LiH₃⁵⁺ as a rectangle, lowest π state: a lower bound from the local energy of a combination of Slater functions

An electron moves around these fixed nuclei, with positions (x, y, z) in bohr:
  1: charge 3 at (0.17, 0.12, 0)
  2: charge 1 at (0.17, −1.68, 0)
  3: charge 1 at (−2.35, 0.12, 0)
  4: charge 1 at (−2.35, −1.68, 0)
E is the lowest level that is odd in z. In atomic units, without the constant repulsion between the nuclei, H = −∇²/2 + V, where V is the sum over the nuclei of −(charge)/(distance from the nucleus). The lowest such state is χ = z times a positive function, as it has no nodes beyond those that its symmetry forces. Since ∇²χ = 0, ∇²(χf) = χΔf, where Δf = ∇²f + 2∇χ·∇f/χ.
A variational calculation with many Gaussians gives E ≈ −2.3080 (computed). The task is to prove a lower bound without a basis set.

Terms that are alike share a coefficient, and are written as sums:
  Σ is over all the nuclei
  Σ_A is over nucleus 1
  Σ_C is over nucleus 3
  Σ_D is over nucleus 4
  Σ_K is over the pair (1, 2), 1.8 apart
  Σ_L is over the pair (3, 4), 1.8 apart
  Σ_N is over the pair (2, 4), 2.5 apart
  Σ_O is over the pair (1, 4), 3.1 apart
  Σ_P is over the pair (2, 3), 3.1 apart
Inside a sum, a is the electron's distance from the first nucleus and b from the second. So |∇a| = 1 and Δa = 4/a, and c = ∇a·∇b is the cosine of the angle between the directions to the two nuclei. Also r² = x² + y² + z².

For a positive function P, which may have cusps but no kink across a surface, the local energy of φ = χP is
  W = Hφ/φ = V − ΔP/(2P).
For any state ψ of this symmetry, integration by parts gives ⟨ψ|H − W|ψ⟩ = ∫|∇ψ − ψ∇φ/φ|²/2 ≥ 0, so E ≥ inf W (Barta's inequality). If P is a linear combination of fixed functions, W ≥ a given bound is one linear constraint on the coefficients for each point, so the best bound comes from linear programs, and needs no integrals. Only a few constraints are active. Adding a multiple of f to P changes W at the rate ((V − W)f − Δf/2)/P. The sum of these rates, weighted by the active constraints' Lagrange multipliers, is the rate at which the best bound starts to change, so it gives the coefficient's sign. The exception is an f that outgrows P far away, as a negative coefficient would then make P negative. Limits are for ε → 0⁺. Where W diverges, the constraint is that its leading coefficient is not negative, and the rates are those of that coefficient. The rates use the printed coefficients. Multipliers and optimized values are only computed. The multipliers add up to 1, apart from those where W diverges, and negligible ones are left out. “Proved” means that P > 0 and W ≥ the bound were verified for all configurations by interval arithmetic on boxes, with 1/r as a coordinate far away, and with each pole bounded through its coefficient. Proved bounds are rounded down, and the gaps and their percentages come from the bounds and E as printed.

Far away, W tends to −k²/2 if P falls off as exp(−kr), so the bound can only approach E if k ≤ √(−2E) ≈ 2.15. Start with equal orbitals on all the nuclei, P = Σ(exp(−2a)). At a nucleus, W has a pole with coefficient 4/P minus the charge. For one nucleus of each kind:
  nucleus 1: P ≈ 1.036, coefficient 0.861
  nucleus 2: P ≈ 1.036, coefficient 2.861
  nucleus 3: P ≈ 1.036, coefficient 2.861
  nucleus 4: P ≈ 1.036, coefficient 2.861
No pole is negative, and E ≥ −3.44 is proved, which leaves a gap of 1.1 to the computed E. W is lowest at (−0.9, −0.5, 0), 1.2 from nucleus 1, which is constraint (1).

Each new term comes from a scan of simple ones, with exponents and constants sized from the variational calculation. Every candidate in turn is added, with all the coefficients roughly optimized, and is set aside if that fails or makes them very large. One of the rest is picked by how close its bound comes to the computed E, with a penalty for a long formula. The other candidates shown are sampled afterwards, favouring those that gain, but leaving out any that beat it or nearly tie. Pairs of the candidates shown are tried too, though some may be skipped. A pair is kept only if it looks clearly better than those tried that include the term picked and have no tiny coefficient. The search also tries dropping a term that it added earlier. These tries are reported only when they are adopted.

Round 1. About 200 candidates are tried for a term βf, including these:
  f = Σ_L((a + b)² exp(−a − b)), Δf = Σ_L((8(a + b)/a − 4(a + b)²/a + 8(a + b)/b − 4(a + b)²/b + 4(1 + c) − 8(1 + c)(a + b) + 2(1 + c)(a + b)²) exp(−a − b)). It outgrows P far away, so β ≥ 0.
  f = x exp(−3√(2 + r²)), Δf = (9r²x/(2 + r²) + 3r²x/((2 + r²)√(2 + r²)) − 21x/√(2 + r²)) exp(−3√(2 + r²)).
  f = Σ_C(a² exp(−2a)), Δf = Σ_C((10 − 16a + 4a²) exp(−2a)). It outgrows P far away, so β ≥ 0.
  f = Σ_O(ab exp(−a − b)), Δf = Σ_O((4a/b + 4b/a − 6a − 6b + 2c + 2ab − 2ac − 2bc + 2abc) exp(−a − b)). It outgrows P far away, so β ≥ 0.
  f = Σ_O(exp(−1.6a − 0.4b)), Δf = Σ_O((−6.4/a − 1.6/b + 0.16(17 + 8c)) exp(−1.6a − 0.4b)).
With all the coefficients optimized again:
  f | rate at (1) | best β | bound
  Σ_L((a + b)² exp(−a − b)) | 0.36 | no gain (meaning under about 1% of what is left to gain)
  x exp(−3√(2 + r²)) | −0.083 | −6.0 | −3.08
  Σ_C(a² exp(−2a)) | 0.15 | 0.28 | −3.42
  Σ_O(ab exp(−a − b)) | 0.24 | 0.28 | −3.40
  Σ_O(exp(−1.6a − 0.4b)) | 0.51 | 9.8 | −2.66
Keep Σ_O(exp(−1.6a − 0.4b)), so that P = Σ(exp(−2a)) + β Σ_O(exp(−1.6a − 0.4b)).
With β = 10, E ≥ −2.67 is proved, which leaves a gap of 0.36.
At the optimum, the active constraint is:
  (1) (0.6, −0.8, 0), 0.98 from nucleus 2: multiplier 1

Round 2. About 200 candidates are tried for a term γf, including these:
  f = Σ_K(exp(−a − b)), Δf = Σ_K((−4/a − 4/b + 2 + 2c) exp(−a − b)).
  f = Σ_P((b² − a²) exp(−3b)), Δf = Σ_P((12a²/b − 24b − 9a² + 12ac + 9b²) exp(−3b)).
  f = Σ_L((a + b) exp(−a − b)), Δf = Σ_L((4/a + 4/b − 12 − 4a/b − 4b/a + 2a + 2b − 4c + 2ac + 2bc) exp(−a − b)). It outgrows P far away, so γ ≥ 0.
  f = Σ_C(a² exp(−3a)), Δf = Σ_C((10 − 24a + 9a²) exp(−3a)).
  f = Σ_N((a + b) exp(−a − b)), Δf = Σ_N((4/a + 4/b − 12 − 4a/b − 4b/a + 2a + 2b − 4c + 2ac + 2bc) exp(−a − b)). It outgrows P far away, so γ ≥ 0.
  f = Σ_K(ab exp(−1.5a − 1.5b)), Δf = Σ_K((4a/b + 4b/a − 9a − 9b + 2c + 4.5ab − 3ac − 3bc + 4.5abc) exp(−1.5a − 1.5b)).
With all the coefficients optimized again:
  f | rate at (1) | best γ | bound
  Σ_K(exp(−a − b)) | 0.27 | 1.5 | −2.51
  Σ_P((b² − a²) exp(−3b)) | −0.0023 | no gain
  Σ_L((a + b) exp(−a − b)) | −0.032 | no gain
  Σ_C(a² exp(−3a)) | −0.0033 | −1.2 | −2.66
  Σ_N((a + b) exp(−a − b)) | −0.065 | no gain
  Σ_K(ab exp(−1.5a − 1.5b)) | 0.055 | 4.3 | −2.54
Keep Σ_K(exp(−a − b)), so that P = Σ(exp(−2a)) + β Σ_O(exp(−1.6a − 0.4b)) + γ Σ_K(exp(−a − b)).
With γ = 1.5 and β = 16, E ≥ −2.508 is proved, which leaves a gap of 0.20.
At the optimum, the active constraints are:
  (1) (−1.3, 0.8, 0), 1.3 from nucleus 3: multiplier 0.58
  (2) (1.3, −0.2, 0), 1.2 from nucleus 1: multiplier 0.42

Round 3. About 200 candidates are tried for a term δf, including these:
  f = Σ_P(exp(−2a)/(3 + b)), Δf = Σ_P((−8/(a(3 + b)) + 4/(3 + b) − 4/(b(3 + b)²) + 4c/(3 + b)² + 2/(3 + b)³) exp(−2a)).
  f = Σ_C(exp(−2a)), Δf = Σ_C((4 − 8/a) exp(−2a)).
  f = Σ_A(a exp(−2a)), Δf = Σ_A((4/a − 12 + 4a) exp(−2a)). It outgrows P far away, so δ ≥ 0.
  f = x² exp(−3√(2 + r²)), Δf = (2 + 9r²x²/(2 + r²) + 3r²x²/((2 + r²)√(2 + r²)) − 27x²/√(2 + r²)) exp(−3√(2 + r²)).
With all the coefficients optimized again:
  f | rates at (1), (2) | weighted sum | best δ | bound
  Σ_P(exp(−2a)/(3 + b)) | −0.0016, −0.0055 | −0.0032 | −3.0 | −2.498
  Σ_C(exp(−2a)) | 0.049, −0.0019 | 0.028 | 0.44 | −2.503
  Σ_A(a exp(−2a)) | 0.0090, 0.088 | 0.042 | 0.51 | −2.501
  x² exp(−3√(2 + r²)) | 0.013, 0.021 | 0.016 | 4.7 | −2.449
Keep x² exp(−3√(2 + r²)), so that P = Σ(exp(−2a)) + β Σ_O(exp(−1.6a − 0.4b)) + γ Σ_K(exp(−a − b)) + δx² exp(−3√(2 + r²)).
With δ = 5, γ = 1.4 and β = 16, E ≥ −2.451 is proved, which leaves a gap of 0.14.
At the optimum, the active constraints are:
  (1) (0.2, 1.6, 0), 1.5 from nucleus 1: multiplier 0.65
  (2) (−1.2, 1.3, 0), 1.6 from nucleus 3: multiplier 0.22
  (3) (0.9, −0.7, 0), 1.1 from nucleus 1: multiplier 0.13

Round 4. So far k = 2. Try other values in P = Σ(exp(−ka)) + β Σ_O(exp(−0.8ka − 0.2kb)) + γ Σ_K(exp(−0.5ka − 0.5kb)) + δx² exp(−3√(2 + r²)), optimizing the coefficients for each:
  k = 1.5: −3.905
  k = 1.7: −2.959
  k = 1.8: −2.618
  k = 2: −2.449
  k = 2.1: −2.531
So k stays at 2.

Round 5. About 200 candidates are tried for a term ηf, including these:
  f = Σ_P(ab exp(−a − b)), Δf = Σ_P((4a/b + 4b/a − 6a − 6b + 2c + 2ab − 2ac − 2bc + 2abc) exp(−a − b)). It outgrows P far away, so η ≥ 0.
  f = Σ_K((a − b) exp(−2a)), Δf = Σ_K((4/a − 4/b − 12 + 8b/a + 4a − 4b + 4c) exp(−2a)).
  f = Σ_O((a − b)² exp(−a − b)), Δf = Σ_O((8(a − b)/a − 4(a − b)²/a − 8(a − b)/b − 4(a − b)²/b + 4(1 − c) + 2(1 + c)(a − b)²) exp(−a − b)).
  f = Σ_K(b² exp(−2a)), Δf = Σ_K((10 − 8b²/a + 4b² − 8bc) exp(−2a)). It outgrows P far away, so η ≥ 0.
  f = Σ_D(a² exp(−3a)), Δf = Σ_D((10 − 24a + 9a²) exp(−3a)).
  f = Σ_L(exp(−2b)/(3 + a)), Δf = Σ_L((−8/(b(3 + a)) + 4/(3 + a) − 4/(a(3 + a)²) + 4c/(3 + a)² + 2/(3 + a)³) exp(−2b)).
With all the coefficients optimized again:
  f | rates at (1), (2), (3) | weighted sum | best η | bound
  Σ_P(ab exp(−a − b)) | −0.0097, 0.033, −0.036 | −0.0037 | no gain
  Σ_K((a − b) exp(−2a)) | −0.17, 0.0013, 0.23 | −0.080 | −0.45 | −2.434
  Σ_O((a − b)² exp(−a − b)) | 0.012, −0.0015, 0.0081 | 0.0085 | no gain
  Σ_K(b² exp(−2a)) | 1.6, 0.37, −0.63 | 1.0 | 0.065 | −2.426
  Σ_D(a² exp(−3a)) | −0.00045, −0.0036, −0.0013 | −0.0013 | no gain
  Σ_L(exp(−2b)/(3 + a)) | −0.00020, −0.0015, −0.00045 | −0.00052 | −2.7 | −2.448
Keep Σ_K(b² exp(−2a)), so that P = Σ(exp(−2a)) + β Σ_O(exp(−1.6a − 0.4b)) + γ Σ_K(exp(−a − b)) + δx² exp(−3√(2 + r²)) + η Σ_K(b² exp(−2a)).
With η = 0.07, δ = 18, γ = 3 and β = 30, E ≥ −2.427 is proved, which leaves a gap of 0.12.

So far, P = Σ(exp(−2a)) + 30 Σ_O(exp(−1.6a − 0.4b)) + 3 Σ_K(exp(−a − b)) + 18x² exp(−3√(2 + r²)) + 0.07 Σ_K(b² exp(−2a))
gives E ≥ −2.427. The gap is 5.2% of the binding energy, −E.

The search went further. Those steps are left out, as each gained little or was not proved, but they did lead to a better bound. The best one proved is E ≥ −2.406, which leaves a gap of 0.098, and comes from
  P = Σ(exp(−2a)) + 20 Σ_O(exp(−1.6a − 0.4b)) + 3.2 Σ_K(exp(−a − b)) + 12x² exp(−3√(2 + r²)) + 0.08 Σ_K(b² exp(−2a)) + 0.2 Σ_P(ab exp(−a − b)) − 1.8 Σ_K(exp(−2b)/(1 + a)).